Stability against breakup of d d p̄ p̄

Four point charges move in continuous three-dimensional space, with H = Σ pᵢ²/2mᵢ + Σᵢ<ⱼ qᵢqⱼ/rᵢⱼ and ħ = 1. Particles 1 to 4 are d, d, p̄, p̄, with charges +1, +1, −1, −1 and masses 17.75, 17.75, 8.88, 8.88 in muon masses, so that energies are in muonic hartree. Only Coulomb forces act, and nothing decays. E is the bottom of the spectrum, at zero total momentum, with identical particles symmetric in space. Labels such as 13 name groups of particles. Is there a bound state, and by how much?

All bounds are rounded outwards (lower ones down, upper ones up), with T and the required −V rounded up. Percentages come from the printed numbers and, except the first trial function's, are rounded down.

By the HVZ theorem the continuum starts at the lowest breakup into two fragments. A trial energy proves binding only against lower bounds on those. A fragment with no attraction counts as 0, and a pair with attraction −g/r and ν = 1/mᵢ + 1/mⱼ has −g²/(2ν). Triples are bounded below by a verified local energy (Barta) or by their pairs. Upper bounds come from Gaussians or from their own breakups. Rounded outwards:
13 (d p̄), 14, 23, 24: g = 1, ν = 1/17.75 + 1/8.88, energy [−2.9595, −2.9594]
123 (d d p̄), 124: [−3.1468, −3.1312], at least 5.8% below its pair 13
134 (d p̄ p̄), 234: [−3.1146, −3.0929], at least 4.5% below its pair 13

The breakups, up to symmetry, are:
fragments | their charges | energy
13 + 24 | 0, 0 | [−5.9190, −5.9188]
123 + 4 | +1, −1 | [−3.1468, −3.1312]
134 + 2 | −1, +1 | [−3.1146, −3.0929]
12 + 34 | +2, −2 | 0
The lowest is 13 + 24.

A first trial function is exp(−Σ aᵢⱼrᵢⱼ²), with a₁₃ = a₁₄ = a₂₃ = a₂₄ = 4.2 and the rest zero. Its kinetic energy is (3/2)Σaν ≈ (3/2)(4 × 4.2 × 0.1690) ≈ 4.26. Each ⟨1/r⟩ is √(8/(πΩ)), where Ω is the pair's resistance in a network of conductances aᵢⱼ: Ω₁₂ = 0.2381, Ω₁₃ = Ω₁₄ = Ω₂₃ = Ω₂₄ = 0.1786, Ω₃₄ = 0.2381. The potential energy is 3.270 − 4 × 3.776 + 3.270 ≈ −8.56. The total, about −4.30, is 27% short of −5.9190.

Sums of such Gaussians, symmetrized and with every aᵢⱼ locally optimized as a random search adds terms, under a growing cap on their widths, give in ball arithmetic the upper bounds U. Margins are relative, and rounded down.
Gaussians | U | margin below −5.9190 | seconds
1 | −5.42 | −8.44% | 0.04
3 | −5.92 | 0.0168% | 0.1
8 | −6.09 | 2.88% | 0.4
20 | −6.1325 | 3.60% | 1.2
60 | −6.1384 | 3.70% | 3.1
200 | −6.1387 | 3.71% | 16

U first passes −5.9190 with three Gaussians. The system is bound, by at least 0.219. A separate comparison with the clamped-nuclei curve of H₂ gives E ≥ −6.750, so the binding energy is at most 0.832.

In the last trial state (⟨1/r⟩ is rounded so as to raise the energy, and ⟨r⟩ is uncertified):
pairs | qᵢqⱼ | ⟨1/r⟩ | ⟨r⟩ | ⟨r⟩ of the pair alone
12 | +1 | 2.7495 | 0.471 | –
13, 14, 23, 24 | −1 | 4.4180 | 0.367 | 0.253
34 | +1 | 2.6454 | 0.502 | –
Its potential energy is thus V ≤ −12.277, and its kinetic energy is found to be T ≤ 18.933/m₁ + 18.933/m₂ + 17.785/m₃ + 17.785/m₄. For other masses the same state, best dilated, gives E ≤ −V²/(4T). That proves binding if it's below each breakup whose fragments don't have opposite charges, since a 1/r tail binds any that do. For example:
change | T | E ≤ | those breakups ≥ | verdict
m₁ × 0.8 | 6.4056 | −5.882 | −5.692 (13 + 24) | bound
m₁ × 1.25 | 5.9256 | −6.359 | −6.131 (13 + 24) | bound
m₃ × 0.8 | 6.6397 | −5.675 | −5.497 (13 + 24) | bound
m₃ × 1.25 | 5.7384 | −6.566 | −6.375 (13 + 24) | bound
m₁ and m₂ × 0.8 | 6.6723 | −5.647 | −5.464 (13 + 24) | bound
m₁ and m₂ × 1.25 | 5.7123 | −6.596 | −6.342 (13 + 24) | bound
m₃ and m₄ × 0.8 | 7.1404 | −5.277 | −5.074 (13 + 24) | bound
m₃ and m₄ × 1.25 | 5.3379 | −7.059 | −6.830 (13 + 24) | bound
At the original masses it's enough that −V ≥ 12.056 > √(4 × 6.1390 × 5.9190). The repulsions add up to at most 5.395 and can only raise thresholds, so they could all be 4.0% stronger.

Suppose that only one level of the trial state's symmetry lay below ρ = −5.9190, which isn't proved. With the state's variance of 0.274 and ρ − U ≥ 0.219, Temple's inequality would give E ≥ −6.1387616 − 0.274/0.219 ≥ −7.39, no better than −6.750. A further calculation, which weights the residual by the inverse kinetic energy (Lehmann and Goerisch), would give −6.139268. Without the hypothesis, this shows only that some level lies between that value and ρ.